Electron capture from He⁺ (n = 2) into Mn²⁴⁺ (n = 15)

An electron in ℝ³ has H = −½Δ − 25/r_A − 2/r_B in atomic units, with A and B fixed R apart. In ξ = (r_A+r_B)/R and η = (r_B−r_A)/R, the level 16uσ of MnHe²⁶⁺ has axial angular momentum m = 0, no node in ξ and 15 nodes in η, and 17vσ has one more in η (the names are those of the united atom). How close do their energies E come for 23 ≤ R ≤ 30?

Bounds are rounded outwards (lower ones down, upper ones up). Percentages and the tables' bounds on the gap come from the printed numbers.

A's n = 15 parabolic state with n₁ = 0, n₂ = 14 has E ≈ −25/18 − 2/R − 126/(5R²) − 8568/(25R³), and B's n = 2 state with n₂ = 1 has E ≈ −1/2 − 25/R − 75/(2R²) − 75/(2R³). To order 1/R these uncertified curves meet at 23/(8/9) = 25.9, and with all their terms at 25.9. Their combinations have 14 + 1 = 15 or 16 nodes in η.

With E = −2p²/R², 2r_Ar_B(H−E) is the sum of X = −∂(ξ²−1)∂ + p²(ξ²−1) − 27Rξ on ξ > 1 and Y = −∂(1−η²)∂ + p²(1−η²) − 23Rη on |η| < 1. Both levels use X's lowest eigenvalue α, with Y's 16th or 17th β. Those never coincide, so 16uσ and 17vσ can't cross. As α + β grows with p and vanishes at a level, the level is above a trial energy exactly when α + β > 0 there. On Laguerre and Legendre series, X and Y are diagonal plus a sum of squares. Dropping the squares beyond a cut gives exact floors under α and β, and zeroing the coefficients beyond it gives ceilings.
At R = 25.6 and p = 22.6, 16uσ has α ≤ −663.6 and β ≤ 662.5, so α + β ≤ −1.1, and 17vσ has α ≥ −663.7 and β ≥ 665.9, so α + β ≥ 2.2. In Y, 510.8(1−η²) − 588.8η crests at η = −0.58 with the value 680.5, 18.0 above 16uσ's β ≈ 662.5, so the electron has to tunnel from B to A.

At 25.6, cuts at N Laguerre and L Legendre terms give:
N | L | 16uσ | 17vσ | apart by at least | time
3 | 29 | [−2.98, −1.53] | [−2.96, −1.40] | overlap | 30 ms
3 | 32 | [−2.27, −1.55] | [−1.96, −1.48] | overlap | 30 ms
4 | 35 | [−1.587, −1.555] | [−1.548, −1.528] | 0.007 | 30 ms
4 | 38 | [−1.5689, −1.5628] | [−1.5444, −1.5411] | 0.0184 | 40 ms
4 | 41 | [−1.5644, −1.5640] | [−1.5423, −1.5419] | 0.0217 | 40 ms
5 | 45 | [−1.5642, −1.5641] | [−1.5420, −1.5419] | 0.0221 | 40 ms

From 23 to 30 the two trade places. The last column has each one's probability (uncertified) of being on B's side of the crest in Y's potential.
R | 16uσ | 17vσ | gap ≤ | on B
23 | [−1.683, −1.682] | [−1.593, −1.592] | 0.091 | 0.81, 0.18
24 | [−1.632, −1.631] | [−1.576, −1.575] | 0.057 | 0.78, 0.20
25 | [−1.586, −1.585] | [−1.558, −1.557] | 0.029 | 0.60, 0.36
25.6 | [−1.56413, −1.56412] | [−1.54195, −1.54194] | 0.0222 | 0.28, 0.68
26 | [−1.555, −1.554] | [−1.529, −1.528] | 0.027 | 0.11, 0.85
27 | [−1.539, −1.538] | [−1.490, −1.489] | 0.050 | 0.01, 0.95
30 | [−1.51, −1.50] | [−1.39, −1.38] | 0.13 | <0.01, 0.97

A table says nothing between its rows, but the product RE falls as R grows, by the virial theorem. So on a stretch [x, y] the gap is at least (y × 17vσ's floor at y − x × 16uσ's ceiling at x)/y. For instance,
on [28, 30], (28×1.52 − 30×1.39)/30 ≥ 0.0286;
on [27, 28], (27×1.538 − 28×1.452)/28 ≥ 0.0310;
on [26.39, 27], (26.39×1.547 − 27×1.49)/27 ≥ 0.0220;
on [25.63, 25.81], (25.63×1.5632 − 25.81×1.5352)/25.81 ≥ 0.0170;
on [25.46, 25.63], (25.46×1.5683 − 25.63×1.5411)/25.63 ≥ 0.0167;
on [25.26, 25.46], (25.26×1.5753 − 25.46×1.5461)/25.46 ≥ 0.0168;
on [23.4, 24.47], (23.4×1.662 − 24.47×1.568)/24.47 ≥ 0.0213;
on [23, 23.4], (23×1.682 − 23.4×1.586)/23.4 ≥ 0.0672.
12 stretches prove a gap of at least 0.0150, 20 stretches (1.2 s) prove 0.0200, and 48 stretches (2.2 s) prove 0.0218. So the least gap is in [0.0218, 0.0222], which fixes it to 1.8%; its top end is 4.4% of He⁺'s n = 2 binding energy.

The slopes of the two series differ by 23/R² + 24.6/R³ − 916/R⁴ = 0.0344 at R = 25.6. With that, Landau–Zener theory (no bound) gives even odds of capture in one passage at the radial speed π(0.0222)²/(2 ln 2 × 0.0344) = 0.032.